A two-dimensional donor in a quarter disc with a harmonic potential: hypervirial bounds

In effective atomic units, H = −½∇² − 1/r + 0.005r² acts in the 2D continuum region r < 4, 0 < φ < π/2, with ψ = 0 at r = 4 and ψ = 0 on the flat part of the boundary. Use moments of the density to locate E, the lowest level with the angular factor sin 2φ, and its force on the wall at r = R = 4, meaning −∂E/∂R at fixed potential. Levels are counted within that sector.

Bounds, including intermediate ones, are rounded outwards (lower ones down, upper ones up), and the e at which the search starts is rounded down. Gaps come from the printed numbers.

With r = 4x and e = 32E, u = √r × (radial function) obeys −u″ + Qu = eu, where Q = (15/4)/x² − 8/x + (64/25)x². Let ∫u² dx = 1 and w = u′(1)². For g(0) = 0, the commutator with g∂ + ∂g gives ⟨Dg⟩ = g(1)w, where Dg = ½g‴ + 2(e − Q)g′ − Q′g. So
  g = x: w = 2e + 8⟨1/x⟩ − (256/25)⟨x²⟩
  g = x²: w = 4e⟨x⟩ − (15/2)⟨1/x⟩ + 24 − (384/25)⟨x³⟩
  g = x³: w = 6e⟨x²⟩ − 12 + 40⟨x⟩ − (512/25)⟨x⁴⟩
  g = x⁴: w = 8e⟨x³⟩ − (21/2)⟨x⟩ + 56⟨x²⟩ − (128/5)⟨x⁵⟩
  g = x⁵: w = 10e⟨x⁴⟩ + 72⟨x³⟩ − (768/25)⟨x⁶⟩
  g = x⁶: w = 12e⟨x⁵⟩ + (45/2)⟨x³⟩ + 88⟨x⁴⟩ − (896/25)⟨x⁷⟩
  g = x⁷: w = 14e⟨x⁶⟩ + 60⟨x⁴⟩ + 104⟨x⁵⟩ − (1024/25)⟨x⁸⟩
  g = x⁸: w = 16e⟨x⁷⟩ + (231/2)⟨x⁵⟩ + 120⟨x⁶⟩ − (1152/25)⟨x⁹⟩
If Dg > 0 inside and g(1) ≤ 0, the two sides have opposite signs, so no level has that e. Dg is linear in e, so checking two energies excludes all between. The windows below are placed knowing the levels, from local-energy bounds.

The term 0.005r² is at least 0. Removing the wall at r = 4 lowers every level, to the Coulomb level n = 2 + 1/2 = 5/2, so E ≥ −1²/(2·2.5²) = −0.08000. The search therefore starts at e = −3.

g = x − 2x² + x³ has g(1) = 0 and
  x·Dg = e(2x − 8x² + 6x³) + 23 − 60x + 40x² − (256/25)x³ + (768/25)x⁴ − (512/25)x⁵.
At e = −3 that is 23 − 66x + 64x² − (706/25)x³ + (768/25)x⁴ − (512/25)x⁵, which stays above 2.4 on 0 < x < 1, coming closest near x = 0.71.
At e = 1 that is 23 − 58x + 32x² − (106/25)x³ + (768/25)x⁴ − (512/25)x⁵, which stays above 0.53 on 0 < x < 1, coming closest near x = 0.72.
This excludes −3 ≤ e ≤ 1.

g = x − 4x³ + 3x⁴ has g(1) = 0 and
  x·Dg = e(2x − 24x³ + 24x⁴) + 8 + 48x − (383/2)x² + (3944/25)x³ + (2048/25)x⁵ − (384/5)x⁶.
At e = 1 that is 8 + 50x − (383/2)x² + (3344/25)x³ + 24x⁴ + (2048/25)x⁵ − (384/5)x⁶, which stays above 3.8 on 0 < x < 1, coming closest near x = 0.59.
At e = 4 that is 8 + 56x − (383/2)x² + (1544/25)x³ + 96x⁴ + (2048/25)x⁵ − (384/5)x⁶, which stays above 1.1 on 0 < x < 1, coming closest near x = 0.62.
This excludes 1 ≤ e ≤ 4.

g = x − 3x² + 25x³ − 68x⁴ + 66x⁵ − 21x⁶ has g(1) = 0 and
  x·Dg = e(2x − 12x² + 150x³ − 544x⁴ + 660x⁵ − 252x⁶) + 61/2 − 372x + 1714x² − (95456/25)x³ + (216279/50)x⁴ − 2360x⁵ + (8704/5)x⁶ − (50688/25)x⁷ + (18816/25)x⁸.
At e = 4 that is 61/2 − 364x + 1666x² − (80456/25)x³ + (107479/50)x⁴ + 280x⁵ + (3664/5)x⁶ − (50688/25)x⁷ + (18816/25)x⁸, which stays above 1.7 on 0 < x < 1, coming closest near x = 1.
At e = 8 that is 61/2 − 356x + 1618x² − (65456/25)x³ − (1321/50)x⁴ + 2920x⁵ − (1376/5)x⁶ − (50688/25)x⁷ + (18816/25)x⁸, which stays above 0.49 on 0 < x < 1, coming closest near x = 0.59.
This excludes 4 ≤ e ≤ 8.

g = x − 8x² + 145x³ − 1309x⁴ + 4210x⁵ − 6067x⁶ + 4057x⁷ − 1029x⁸ has g(1) = 0 and
  x·Dg = e(2x − 32x² + 870x³ − 10472x⁴ + 42100x⁵ − 72804x⁶ + 56798x⁷ − 16464x⁸) + 68 − 1932x + (39089/2)x² − (1832856/25)x³ + (8336769/50)x⁴ − (1467228/5)x⁵ + (3365889/10)x⁶ − (1264056/5)x⁷ + (5436032/25)x⁸ − (4154368/25)x⁹ + (1185408/25)x¹⁰.
At e = 23 that is 68 − 1886x + (37617/2)x² − (1332606/25)x³ − (3706031/50)x⁴ + (3374272/5)x⁵ − (13379031/10)x⁶ + (5267714/5)x⁷ − (4030768/25)x⁸ − (4154368/25)x⁹ + (1185408/25)x¹⁰, which stays above 1.9 on 0 < x < 1, coming closest near x = 0.73.
At e = 32 that is 68 − 1868x + (37041/2)x² − (1136856/25)x³ − (8418431/50)x⁴ + (5268772/5)x⁵ − (19931391/10)x⁶ + (7823624/5)x⁷ − (7735168/25)x⁸ − (4154368/25)x⁹ + (1185408/25)x¹⁰, which stays above 2.5 on 0 < x < 1, coming closest near x = 0.35.
This excludes 23 ≤ e ≤ 32.

Local-energy bounds show that the lowest level is the only one between e = 8 and 23, with the next Δ ≈ 41.0 higher. For each degree of g, linear programs extend chains of excluded windows inwards from those two values until the steps become small, each aimed part of the way to the known level and checked exactly. On what is left, any g with g(1) = 1 puts w between the extremes of Dg.
degree | new windows | e ≥ | e ≤ | gap/Δ | w ≥ | w ≤ | seconds
4 | 0 | 8 | 23 | 0.37 | 26 | 59 | 0.06
6 | 3 | 9 | 23 | 0.34 | 28 | 59 | 0.1
8 | 15 | 12.5 | 14.4 | 0.046 | 36.0 | 39.9 | 0.4
10 | 11 | 12.97 | 13.20 | 0.0056 | 36.94 | 37.40 | 0.4
12 | 19 | 13.1135 | 13.1180 | 1.1e-4 | 37.2377 | 37.2470 | 0.8
14 | 17 | 13.11491 | 13.11509 | 4.4e-6 | 37.24063 | 37.24100 | 1
The best of these give 0.4098409 ≤ E ≤ 0.4098466, and the force w/(2R³) = w/128 lies between 0.2909424 and 0.2909454.

The eigenfunction has e ≈ 13.115, ⟨1/x⟩ ≈ 1.8508, ⟨x⟩ ≈ 0.58896 and ⟨x²⟩ ≈ 0.37064 (uncertified), so the first relation reads w ≈ 26.230 + 14.806 − 3.795 ≈ 37.2.